Relaxation rate of a facilitated spin chain with additive rates

In equilibrium the sites of an infinite chain independently hold 0 or 1, with probabilities 2/3 and 1/3. Site i is redrawn at a rate equal to the number of the sets {i − 1} and {i + 2} that hold only 1's. Bound the generator's gap Δ.

All bounds are rounded outwards (lower ones down, upper ones up). The percentage width comes from the printed bounds.

Minus the generator is H = Σhᵢ, where hᵢ = g(1 − average over site i), and the rate g depends on the context, which is written with a dot for that site. A site with 11 on its right is always mobile, so that string can spread to free any site, and only constants are invariant.

On 2 free sites (in parentheses) between fixed ones, the nonzero blocks of H are
0(00,01)01 (and 1 more with this spectrum): [[1,−1], [−2,2]]/3, eigenvalues 0, 1
0(00,01,10,11)10 (and 1 more with this spectrum): [[1,0,−1,0], [0,1,0,−1], [−2,0,3,−1], [0,−2,−2,4]]/3, characteristic polynomial x(x − 1)(3x² − 6x + 1), eigenvalues 0, (3 − √6)/3, 1, (3 + √6)/3
0(00,01,10,11)11 (and 1 more with this spectrum): [[2,−1,−1,0], [−2,3,0,−1], [−2,0,4,−2], [0,−2,−4,6]]/3, characteristic polynomial x(x − 1)(3x² − 12x + 10), eigenvalues 0, 1, (6 − √6)/3, (6 + √6)/3
0(10,11)01: [[2,−2], [−4,4]]/3, eigenvalues 0, 2
1(00,01,10,11)10: [[2,0,−2,0], [0,2,0,−2], [−4,0,5,−1], [0,−4,−2,6]]/3, characteristic polynomial x(x − 2)(3x² − 9x + 2), eigenvalues 0, (9 − √57)/6, 2, (9 + √57)/6
1(00,01,10,11)11: [[3,−1,−2,0], [−2,4,0,−2], [−4,0,6,−2], [0,−4,−4,8]]/3, characteristic polynomial x(x − 2)(3x² − 15x + 14), eigenvalues 0, (15 − √57)/6, 2, (15 + √57)/6

On 3 free sites, the slowest blocks of H are
0(000,001,010,011,100,101,110,111)01 (and 2 more with this spectrum): [[1,−1,0,0,0,0,0,0], [−2,3,0,0,0,−1,0,0], [0,0,2,−2,0,0,0,0], [0,0,−4,5,0,0,0,−1], [0,0,0,0,2,−1,−1,0], [0,−2,0,0,−2,5,0,−1], [0,0,0,0,−2,0,4,−2], [0,0,0,−2,0,−2,−4,8]]/3, characteristic polynomial x(729x⁷ − 7290x⁶ + 28188x⁵ − 53568x⁴ + 52029x³ − 23922x² + 4006x − 180), eigenvalues 0, 0.0701, 0.204, 1.03, 1.16, …
0(001,010,011,100,101,110,111)00: [[1,0,0,0,−1,0,0], [0,1,−1,0,0,0,0], [0,−2,3,0,0,0,−1], [0,0,0,1,0,−1,0], [−2,0,0,0,3,0,−1], [0,0,0,−2,0,3,−1], [0,0,−2,0,−2,−2,6]]/3, characteristic polynomial x(9x² − 12x + 1)²(9x² − 30x + 19), eigenvalues 0, (2 − √3)/3 (×2), (5 − √6)/3, (2 + √3)/3 (×2), (5 + √6)/3

Upper bounds. A test function Σₓe^(ikx)uₓ gives Δ ≤ f/S, its Dirichlet form over its variance, per site. Below, [w] is 1 where the string w occurs and 0 elsewhere. For u = [000000] at k = 0, f sums probability × rate × |change|² over one direction of each move that contributes: 00000(1→0)01 64/6561 × 2/3 × 4; 00000(1→0)11 32/6561 × 2/3 × 1; 10000(1→0)01 32/6561 × 2/3 × 1; 1(1→0)00000 32/2187 × 2/3 × 1. S is the Fourier sum of the covariances at all distances, and both come from unrounded values. The best few distinct bounds from each length of string, with k the best multiple of π/2 or π/3 for each u:
u | mean | covariance at distance 0, 1, … | k | S | f | Δ ≤
[0] | 2/3 | 2/9 | 0 | 2/9 | 4/27 | 2/3
[00] | 4/9 | 20/81, 8/81 | 0 | 4/9 | 52/243 | 13/27
[01] | 2/9 | 14/81, −4/81 | π | 22/81 | 32/243 | 16/33
[000] | 8/27 | 152/729, 80/729, 32/729 | 0 | 376/729 | 104/729 | 13/47
[100] | 4/27 | 92/729, −16/729, −16/729 | π/3 | 92/729 | 20/243 | 15/23
[0000] | 16/81 | 1040/6561, 608/6561, 320/6561, 128/6561 | 0 | 3152/6561 | 208/2187 | 39/197
[00000] | 32/243 | 0.114, 0.0704, 0.0412, 0.0217, … | 0 | 7840/19683 | 416/6561 | 39/245
[000000] | 64/729 | 0.0801, 0.0508, 0.0313, 0.0183, … | 0 | 0.308 | 832/19683 | 0.138
Optimizing u on 2, 3, 7, 9 sites (2, 4, 64, 256 parameters, 0.4 s) gives Δ ≤ 0.480, 0.244, 0.0811, 0.0652 at k = 0.

Lower bounds. Let εₘ be the least nonzero level of m consecutive terms with the worst fixed boundary. Terms more than 2 apart commute, so their products are ≥ 0, and ‖h‖ ≤ 2. Squaring the block and adding its translates, as Knabe did, then gives Δ ≥ (mεₘ − 2² × 2)/(m − 2), which no length below makes positive. More flexibly, a semidefinite program makes Σᵢⱼhᵢhⱼ/(m − |i − j|) − γΣhᵢ/m + Y⊗1 − 1⊗Y ≥ 0 on the block, where Y acts on the excited states of m − 1 terms, within each class of strings that they connect. Over all translates Y cancels and only distant products are missing, so H² ≥ γH and Δ ≥ γ.
m | largest matrix | εₘ ≥ | that boundary | unknowns in Y | γ | seconds
3 | 8 | 0.0701 | 0…01 | 39 | fails (≈ −0.54) | 0.03
4 | 16 | 0.0490 | 0…01 | 217 | fails (≈ −0.24) | 0.05
5 | 32 | 0.0357 | 1…00 | 945 | fails (≈ −0.013) | 0.5
6 | 64 | 0.0279 | 1…00 | 3937 | 0.00633 | 12
7 | 128 | 0.0229 | 1…00 | – | not run | 0.07
8 | 256 | 0.0195 | 1…00 | – | not run | 0.3

What mattered at m = 6. Each version of that inequality is limited by a worst block state (uncertified), whose products at distance 0, 1, … add up to about the best γ, in units of its energy. With Y = 0 it has 22, 8, 33, 21, 8, 8% of its energy on successive terms, whereas Y forces equal shares.
version | % of its energy in the leading contexts | products by distance | γ
Y = 0 | 0·01: 39, 0·11: 26, 1·00: 16, 1·10: 13, the rest: 6 | 1.056, −0.249, −1.208, 0.042, 0.047, 0.001 | none
no products beyond distance 2 | 0·01: 61, 1·10: 12, 0·11: 12, 1·00: 7, the rest: 8 | 1.076, −0.274, −1.030 | none
full | 1·00: 69, 1·10: 19, 0·01: 10, 0·11: 1, the rest: 1 | 1.0110, −0.9883, −0.0397, 0.0128, 0.0099, 0.0006 | 0.00633

So 0.00633 ≤ Δ ≤ 0.0652, a width of 90% of the upper bound.